Local energies for the spin-1 XXZ model on a graph of five sites and seven bonds

The bonds ⟨ij⟩ are 1–2, 1–3, 1–4, 2–5, 3–4, 3–5, 4–5. H = Σ J [Δ SᵢᶻSⱼᶻ − SᵢˣSⱼˣ − SᵢʸSⱼʸ], in the sector whose total Sᶻ is N below its maximum. Enclose the lowest eigenvalue E₀ for
  (a) N = 3; J = 2; Δ = 1
  (b) N = 3; J = 2; Δ = 1/2

Bounds are rounded outwards (lower ones down, upper ones up). Percentages come from the rounded numbers as printed.

(a) Label each site by its number m of steps down from Sᶻ = 1, and write each coefficient as ψ times the root of the product of the binomial coefficients C(2, m). No off-diagonal element is positive, so by Perron–Frobenius some ground state is nonnegative and has every symmetry. Up to the site permutations (1 5) and (3 4), the amplitudes (with their weights) are ψ₁ on 21000 (4), ψ₂ on 20100 (8), ψ₃ on 20001 (4), ψ₄ on 12000 (4), ψ₅ on 11100 (32), ψ₆ on 11001 (8), ψ₇ on 10200 (8), ψ₈ on 10110 (16), ψ₉ on 10101 (16), ψ₁₀ on 02100 (4), ψ₁₁ on 01200 (4), ψ₁₂ on 01110 (8), ψ₁₃ on 00210 (4). The weight w counts the configurations that share an amplitude, times that product. H is symmetric for the squared norm Σ wψ², and ⟨H⟩ = Σ wψ(Hψ)/Σ wψ². On the amplitudes, H acts as
  (Hψ)₁ = 2ψ₁ − 2ψ₃ − 2ψ₄ − 8ψ₅
  (Hψ)₂ = −2ψ₂ − 2ψ₃ − 4ψ₅ − 2ψ₇ − 4ψ₈
  (Hψ)₃ = −2ψ₁ − 4ψ₂ − 4ψ₃ − 4ψ₆ − 8ψ₉
  (Hψ)₄ = −2ψ₁ + 4ψ₄ − 4ψ₆ − 4ψ₁₀
  (Hψ)₅ = −ψ₁ − ψ₂ − 2ψ₆ − 2ψ₉ − ψ₁₀ − ψ₁₁ − 2ψ₁₂
  (Hψ)₆ = −2ψ₃ − 2ψ₄ − 8ψ₅ + 2ψ₆
  (Hψ)₇ = −2ψ₂ − 4ψ₈ − 4ψ₉ − 2ψ₁₁ − 2ψ₁₃
  (Hψ)₈ = −2ψ₂ − 2ψ₇ + 2ψ₈ − 4ψ₉ − 2ψ₁₂ − 2ψ₁₃
  (Hψ)₉ = −2ψ₃ − 4ψ₅ − 2ψ₇ − 4ψ₈ − 2ψ₉
  (Hψ)₁₀ = −4ψ₄ − 8ψ₅ − 2ψ₁₀
  (Hψ)₁₁ = −8ψ₅ − 4ψ₇ − 2ψ₁₁ − 4ψ₁₂
  (Hψ)₁₂ = −8ψ₅ − 4ψ₈ − 2ψ₁₁
  (Hψ)₁₃ = −4ψ₇ − 8ψ₈ − 2ψ₁₃
The row sums are −10, −14, −22, −6, −10, −10, −14, −10, −14, −14, −18, −14, −14, so E₀ ≥ −22 (Gershgorin).

For any positive ψ, the lowest level is a weighted average of the entry-by-entry ratios Hψ/ψ, as the overlap of ψ with that nonnegative ground state shows. So the least ratio is a lower bound (Barta), while ⟨H⟩ is an upper bound. ψ = (2, 3, 5, 2, 2, 2, 3, 3, 3, 2, 4, 3, 3) gives Hψ = (−26, −42, −68, −12, −27, −26, −44, −30, −42, −28, −48, −36, −42), with ratios of about −13, −14, −13.6, −6, −13.5, −13, −14.67, −10, −14, −14, −12, −12, −14. The least gives E₀ ≥ −44/3 ≥ −14.6667, and ⟨H⟩ = (−208 − 1008 − 1360 − 96 − 1728 − 416 − 1056 − 1440 − 2016 − 224 − 768 − 864 − 504)/(16 + 72 + 100 + 16 + 128 + 32 + 72 + 144 + 144 + 16 + 64 + 72 + 36) = −487/38 ≤ −12.8157.

ψ = (5, 8, 14, 3, 5, 5, 8, 6, 8, 5, 9, 7, 7) gives Hψ = (−64, −104, −182, −38, −67, −64, −104, −80, −104, −62, −118, −82, −94), with ratios of about −12.8, −13, −13, −12.67, −13.4, −12.8, −13, −13.33, −13, −12.4, −13.11, −11.71, −13.43. The least gives E₀ ≥ −94/7 ≥ −13.4286, and ⟨H⟩ = (−1280 − 6656 − 10192 − 456 − 10720 − 2560 − 6656 − 7680 − 13312 − 1240 − 4248 − 4592 − 2632)/(100 + 512 + 784 + 36 + 800 + 200 + 512 + 576 + 1024 + 100 + 324 + 392 + 196) ≤ −12.9992.

Hence −13.4286 ≤ E₀ ≤ −12.9992, a gap of 4.8% of the trial energy's depth below the best unsymmetrized configuration (at −4). Numerically (uncertified) E₀ ≈ −13.0107, so the lower bound has 97% of the slack.

(b) Now
  (Hψ)₁ = ψ₁ − 2ψ₃ − 2ψ₄ − 8ψ₅
  (Hψ)₂ = −2ψ₂ − 2ψ₃ − 4ψ₅ − 2ψ₇ − 4ψ₈
  (Hψ)₃ = −2ψ₁ − 4ψ₂ − 2ψ₃ − 4ψ₆ − 8ψ₉
  (Hψ)₄ = −2ψ₁ + 2ψ₄ − 4ψ₆ − 4ψ₁₀
  (Hψ)₅ = −ψ₁ − ψ₂ − ψ₅ − 2ψ₆ − 2ψ₉ − ψ₁₀ − ψ₁₁ − 2ψ₁₂
  (Hψ)₆ = −2ψ₃ − 2ψ₄ − 8ψ₅ + ψ₆
  (Hψ)₇ = −2ψ₂ − 4ψ₈ − 4ψ₉ − 2ψ₁₁ − 2ψ₁₃
  (Hψ)₈ = −2ψ₂ − 2ψ₇ + ψ₈ − 4ψ₉ − 2ψ₁₂ − 2ψ₁₃
  (Hψ)₉ = −2ψ₃ − 4ψ₅ − 2ψ₇ − 4ψ₈ − 2ψ₉
  (Hψ)₁₀ = −4ψ₄ − 8ψ₅ − 2ψ₁₀
  (Hψ)₁₁ = −8ψ₅ − 4ψ₇ − ψ₁₁ − 4ψ₁₂
  (Hψ)₁₂ = −8ψ₅ − 4ψ₈ − 2ψ₁₁
  (Hψ)₁₃ = −4ψ₇ − 8ψ₈ − 2ψ₁₃
The row sums are −11, −14, −20, −8, −11, −11, −14, −11, −14, −14, −17, −14, −14, so E₀ ≥ −20.

ψ = (2, 3, 4, 2, 2, 2, 3, 3, 3, 2, 3, 3, 3) gives Hψ = (−26, −40, −56, −16, −28, −26, −42, −33, −40, −28, −43, −34, −42), with ratios of about −13, −13.33, −14, −8, −14, −13, −14, −11, −13.33, −14, −14.33, −11.33, −14. The least gives E₀ ≥ −43/3 ≥ −14.3334, and ⟨H⟩ = (−208 − 960 − 896 − 128 − 1792 − 416 − 1008 − 1584 − 1920 − 224 − 516 − 816 − 504)/(16 + 72 + 64 + 16 + 128 + 32 + 72 + 144 + 144 + 16 + 36 + 72 + 36) = −2743/212 ≤ −12.9386.

ψ = (9, 13, 19, 6, 9, 9, 14, 11, 13, 9, 14, 11, 13) gives Hψ = (−113, −172, −248, −78, −120, −113, −176, −143, −172, −114, −186, −144, −170), with ratios of about −12.56, −13.23, −13.05, −13, −13.33, −12.56, −12.57, −13, −13.23, −12.67, −13.29, −13.09, −13.08. The least gives E₀ ≥ −40/3 ≥ −13.3334, and ⟨H⟩ = (−4068 − 17888 − 18848 − 1872 − 34560 − 8136 − 19712 − 25168 − 35776 − 4104 − 10416 − 12672 − 8840)/(324 + 1352 + 1444 + 144 + 2592 + 648 + 1568 + 1936 + 2704 + 324 + 784 + 968 + 676) ≤ −13.0664.

Hence −13.3334 ≤ E₀ ≤ −13.0664, a gap of 2.4% of the trial energy's depth below the best unsymmetrized configuration (at −2). Numerically E₀ ≈ −13.0711, so the lower bound has 98% of the slack.